Spin conditions in density-matrix bounds: glyoxylic acid (C₂H₂O₃) with C1–C2 at 3.1 Å, (6e, 6o)

The model geometry is planar Cs, with these bond lengths in Å: C1–O1 1.32; C1–O2 1.20; C1–C2 1.53; C2–O3 1.19; O1–H1 0.97; C2–H2 1.10. Angles: O1–C1–C2 113°, O2–C1–C2 123°, O3–C2–C1 125°, H2–C2–C1 112°, H1–O1–C1 112°. Dihedrals: O1–C1–C2–O3 0°, H1–O1–C1–C2 180°. From there C1–C2 is set to 3.1 Å, the pieces moving rigidly. H is the Coulomb Hamiltonian of 6 electrons in the 6 natural orbitals of a CASSCF/6-31G solution, averaged equally over ³A′ and ¹A′, with 16 inner orbitals (15 a′, 1 a″) kept full. This finite model is defined by its integrals in double precision, and its lower bounds say nothing about the continuum.

Orbitals (Cs labels; main atomic weights):
1 (a″): π(C1–O2); O2 2p 70%, C1 2p 28%
2 (a″): π(C2–O3); O3 2p 64%, C2 2p 36%
3 (a′): σ(C1–C2); C2 2p 28%, C1 2p 27%, C1 2s 15%
4 (a′): σ*(C1–C2); C2 2p 29%, C1 2p 23%, C1 2s 15%
5 (a″): π*(C2–O3); C2 2p 63%, O3 2p 35%
6 (a″): π*(C1–O2); C1 2p 61%, O2 2p 29%

The determinant Φ with occupations |221100⟩ and unpaired spins up lies at −301.1904 hartree. E is H's lowest triplet eigenvalue, in millihartree (mEh) from there, and −E will be called the correlation energy. How much does each way of imposing the spin tighten the lower bound, and can the bounds order the triplet and the singlet of this H?

Energy bounds are rounded outwards (lower ones down, upper ones up). The gaps and percentages that follow come from the printed numbers, and are rounded up where marked ≤.

⟨H⟩ is linear in the one- and two-electron density matrices (the moments), so its minimum under conditions that every state obeys is a lower bound, here certified in interval arithmetic. The minimizing moments are called the optimum. With annihilators a, occupations n = a†a and their total N, ⟨B†B⟩ ≥ 0 for any linear combination B of monomials aa (D), a†a† (Q) or a†a (G). For aaa (T1) or a†aa (T2), the three-electron terms cancel in ⟨B†B + BB†⟩ ≥ 0. T2′ is ⟨B†B + CC†⟩ ≥ 0, where C is of type a†aa and B adds single annihilators to it.

Full CI (93 ³A′ functions) gives a state Ψ with the leading weights |221100⟩ 0.920, |201120⟩ 0.039, |021102⟩ 0.029, |121101⟩ 0.0033, |211110⟩ 0.0027, |001122⟩ 0.0013 and occupations 1.933, 1.914, 1.001, 0.999, 0.087, 0.067. Ψ proves E ≤ −73.217 and is numerically exact, so a lower bound's gap to that is its own slack. The lowest singlet (¹A′, led by |222000⟩ 0.644, |220200⟩ 0.277) is at most −86.015, the lowest quintet (⁵A′, led by |211110⟩ 0.962, |011112⟩ 0.031) is at most 165.8 and the lowest septet (⁷A′, led by |111111⟩ 1.00) is at most 445.3.

With only ⟨X(N − 6)⟩ = 0, for X = 1 or a†a, every spin is admitted, so the singlet caps the bound at −86.015. ⟨X(S_z − 1)⟩ = 0 admits every S ≥ 1. ⟨S²⟩ = 2 on spin-averaged moments admits mixtures, such as 2/3 singlet and 1/3 quintet (2/3×0 + 1/3×6 = 2). Those trial states give 2/3×(−86.015) + 1/3×165.8 ≈ −2.1, which is above E, so this mixture does no harm. One can also fix ⟨S²⟩ together with any S_z of the triplet. In the top component, S_z = 1, which is Ψ's and has 4 ↑ and 2 ↓ electrons, ⟨S₋S₊⟩ = 2 − 1×2 = 0, so ⟨XS₊⟩ = 0 as well.

Lower bounds on E, with gaps over the correlation energy:
imposed | moments | DQG | DQG+T1 | DQG+T1+T2′ | seconds | ⟨S²⟩ at DQG
no spin | 204 | −90.40 (23%) | −86.51 (18%) | −86.04 (18%) | 0.06/0.1/0.7 | 0.03
S², averaged | 204 | −79.26 (8.3%) | −73.386 (0.23%) | −73.245 (0.038%) | 0.08/0.2/0.7 | 2.00
S_z = 1 alone | 500 | −73.248 (0.042%) | −73.221 (0.0055%) | −73.218 (≤ 0.0014%) | 0.3/0.5/2.5 | 2.00
S², S_z = 0 | 500 | −79.09 (8.0%) | −73.265 (0.066%) | −73.235 (0.025%) | 0.2/0.5/2.6 | 2.00
S², S_z = 1, S₊ | 500 | −73.246 (0.040%) | −73.221 (0.0055%) | −73.218 (≤ 0.0014%) | 0.3/0.5/3.0 | 2.00

The top component closes 99.5% of the averaged DQG gap.

Even in the top component, the DQG optimum violates T1, for example on orbitals 1 [π(C1–O2)], 2 [π(C2–O3)] and 6 [π*(C1–O2)]. Take B₁ = a₂↑a₁↓a₁↑ and B₂ = a₆↑a₂↑a₁↓ (braces are anticommutators).
rounded mean of | Ψ | DQG
{B₁†, B₁} = n₁↑n₁↓n₂↑ + (1−n₁↑)(1−n₁↓)(1−n₂↑) = 1 − n₁↑ − n₁↓ − n₂↑ + n₁↑n₁↓ + n₁↑n₂↑ + n₁↓n₂↑ | 0.9247 | 0.9226
{B₂†, B₂} = n₁↓n₂↑n₆↑ + (1−n₁↓)(1−n₂↑)(1−n₆↑) | 0.0009 | −0.0002
{B₁†, B₂} = [n₁↓n₂↑ − (1−n₁↓)(1−n₂↑)]a†₁↑a₆↑ = −(1 − n₁↓ − n₂↑)a†₁↑a₆↑ | 0.0270 | 0.0265
The last column's −0.0002 for B₂ is already impossible, and the cross term makes it worse. For B = B₁ − 21B₂, ⟨B†B + BB†⟩ = 0.9226 − 441×0.0002 − 42×0.0265 = −0.2786, against 0.1876 in Ψ. Alone, this 2×2 block gives E ≥ −73.243, closing 10% of the gap.

There too, the DQG optimum violates T2, for example on orbitals 1 [π(C1–O2)], 2 [π(C2–O3)] and 4 [σ*(C1–C2)]. For B = a†₄↑a₂↓a₁↓, {B†, B} = n₁↓n₂↓(1−n₄↑) + (1−n₁↓)(1−n₂↓)n₄↑ = n₄↑ + n₁↓n₂↓ − n₁↓n₄↑ − n₂↓n₄↑ has the mean 0.0014 in Ψ, but −0.0012 in that optimum. Alone, this inequality gains next to nothing.

With averaged moments, the DQG optimum violates T1, for example on orbitals 2 [π(C2–O3)], 4 [σ*(C1–C2)] and 5 [π*(C2–O3)]. For B = a₅↑a₄↓a₂↑, {B†, B} = n₂↑n₄↓n₅↑ + (1−n₂↑)(1−n₄↓)(1−n₅↑) = 1 − n₂↑ − n₄↓ − n₅↑ + n₂↑n₄↓ + n₂↑n₅↑ + n₄↓n₅↑ has the mean 0.002 in the averaged Ψ, but −0.013 in that optimum.

The singlet is bounded with averaged moments and ⟨S²⟩ = 0. With the top component's bounds and the two trial energies, that encloses its height above the triplet.
conditions | singlet ≥ | at least | at most
DQG | −90.12 | −90.12 − (−73.217) = −16.903 | −86.015 − (−73.246) = −12.769
DQG+T1 | −86.487 | −86.487 − (−73.217) = −13.270 | −86.015 − (−73.221) = −12.794
DQG+T1+T2′ | −86.038 | −86.038 − (−73.217) = −12.821 | −86.015 − (−73.218) = −12.797
DQG proves that the singlet is the lower of the two in these orbitals, and the last rung pins the splitting to a width of 0.024, or 0.19% of the trial energies' difference.